Free energy of a lattice gas with plaquette interactions

Each site of the infinite square lattice is empty (0) or occupied (1). Every 2×2 block has Boltzmann weight 1 with one particle, just an adjacent pair or just a diagonal pair; 2 with three particles or four particles; and is otherwise forbidden. Bound κ = lim Z^(1/N), where Z sums these weights on a rectangle of N sites with free boundaries. The free energy per site is −kT ln κ.

Bounds are rounded outwards (lower ones down, upper ones up), and the gaps between them come from the printed numbers.

Let λₙ and μₙ be the growth factors of Z per row on an open strip and on a cylinder, with rows of n sites. Building Z column by column instead uses a matrix S that is symmetric, because the weights are mirror symmetric. Rayleigh's principle for S, with half of a strip as trial vector, gives κ^(n−m) ≥ λₙ/λₘ for odd m < n, and tr Sⁿ gives κⁿ ≤ μₙ for even n (Calkin–Wilf).

Each growth factor is the top eigenvalue of a transfer matrix T. Rows equivalent under spatial symmetry form one class, as do those joined by a slash, which continue alike. Entry (i, j) sums the weights of all rows of class j that can follow one of class i. Rows that are forbidden, or that nothing can follow, are left out.

Strip of 1, on 0, 1: T = [1 1; 1 1], so λ₁ = 2.
Strip of 2, on 00, 01, 11: T = [0 2 1; 1 2 2; 1 4 2] has the characteristic factor x² − 5x − 2, so λ₂ = (5 + √33)/2 ≈ 5.3723.
Cylinder of 2, joined both ways round, on 00, 01, 11: T = [0 2 1; 1 2 4; 1 8 4] has the characteristic factor x³ − 6x² − 27x − 6, so μ₂ ≈ 9.0550.
Strip of 3, on 000, 001, 010/101, 011, 111: T = [0 0 2 2 1; 0 1 2 3 2; 1 2 2 4 4; 1 3 4 6 4; 1 4 8 8 4] maps (12, 19, 30, 40, 53) to (193, 305, 482, 641, 860), so 641/40 ≤ λ₃ ≤ 860/53. Numerically, λ₃ ≈ 16.103.
Cylinder of 3, on 000, 001, 011, 111: T = [0 0 3 1; 0 2 5 4; 1 5 10 8; 1 12 24 8] maps (6, 16, 33, 55) to (154, 417, 856, 1430), so 154/6 ≤ μ₃ ≤ 417/16. Numerically, μ₃ ≈ 25.977.
Strip of 4, on 0000, 0001, 0010, 0011, 0101, 0110, 0111, 1001, 1011, 1111: T = [0 0 0 0 2 1 2 0 2 1; 0 0 1 1 2 1 3 0 3 2; 0 1 1 1 2 2 6 1 3 4; 0 1 1 1 4 4 8 2 4 4; 1 2 2 4 2 2 8 1 4 8; 1 2 4 8 4 2 8 1 8 8; 1 3 6 8 8 4 12 2 12 8; 0 0 2 4 2 1 4 0 4 4; 1 3 3 4 4 4 12 2 6 8; 1 4 8 8 16 8 16 4 16 8] maps (2, 3, 5, 7, 8, 10, 14, 5, 11, 19) to (95, 151, 249, 329, 395, 493, 663, 240, 522, 890), so 890/19 ≤ λ₄ ≤ 151/3. Numerically, λ₄ ≈ 47.691.
Cylinder of 4, on 0000, 0001, 0011, 0101, 0111, 1111: T = [0 0 0 2 4 1; 0 1 2 2 9 4; 0 2 9 4 16 8; 1 4 8 2 16 16; 1 9 16 8 36 16; 1 16 32 32 64 16] maps (13, 34, 69, 92, 146, 244) to (1012, 2646, 5345, 7125, 11319, 18957), so 7125/92 ≤ μ₄ ≤ 1012/13. Numerically, μ₄ ≈ 77.574.

Each eigenvalue lies between a Rayleigh quotient and the largest ratio (Tv)ᵢ/vᵢ of a positive vector (Collatz–Wielandt), and what follows uses those enclosures unrounded, or the exact values. The table skips some odd n, takes the best m, and gives the least gap so far in ln κ over the estimated entropy, Δ ≈ 0.522 per site.
n | m | κ ≥ | κ ≤ | gap/Δ | time
2 | 1 | 2.6861 | 3.0092 | 22% | <0.01 s
3 | 1 | 2.8374 | – | 11% | <0.01 s
4 | 3 | 2.9616 | 2.9678 | 0.40% | <0.01 s
5 | 3 | 2.9649 | – | 0.19% | <0.01 s
6 | 5 | 2.96669 | 2.96700 | 0.020% | <0.01 s
8 | 7 | 2.966953 | 2.966969 | 0.0010% | <0.01 s
10 | 9 | 2.96696691 | 2.96696774 | 5.4×10⁻⁵% | 0.01 s
12 | 11 | 2.966967660 | 2.966967704 | 2.8×10⁻⁶% | 0.04 s
13 | 11 | 2.966967686 | – | 1.2×10⁻⁶% | 0.03 s

Parity matters here: λ₃/λ₂ = 2.997 exceeds κ and μ₃^(1/3) = 2.9616 is below κ. The trial vector may also weight the states 0, 1 along each side of the strip: (1, 2) lifts √(λ₃/λ₁) from 2.8374 to 2.9626, and (3, 5) lifts √(λ₅/λ₃) from 2.9649087 to 2.9669596.

Altogether 2.966967686 ≤ κ ≤ 2.966967704, so 1.0875404501 ≤ ln κ ≤ 1.0875404562. With all weights raised to the powers 1 ∓ 0.0002, μ₁₂ gives κ ≤ 2.966632007 and κ ≤ 2.967303460. As ln κ is convex in that power, chords to κ ≥ 2.966967686 bound its slope, the mean log weight per site: 0.565725 ≤ ⟨ln w⟩ ≤ 0.565822. So the entropy has 0.521718 ≤ ln κ − ⟨ln w⟩ ≤ 0.521816.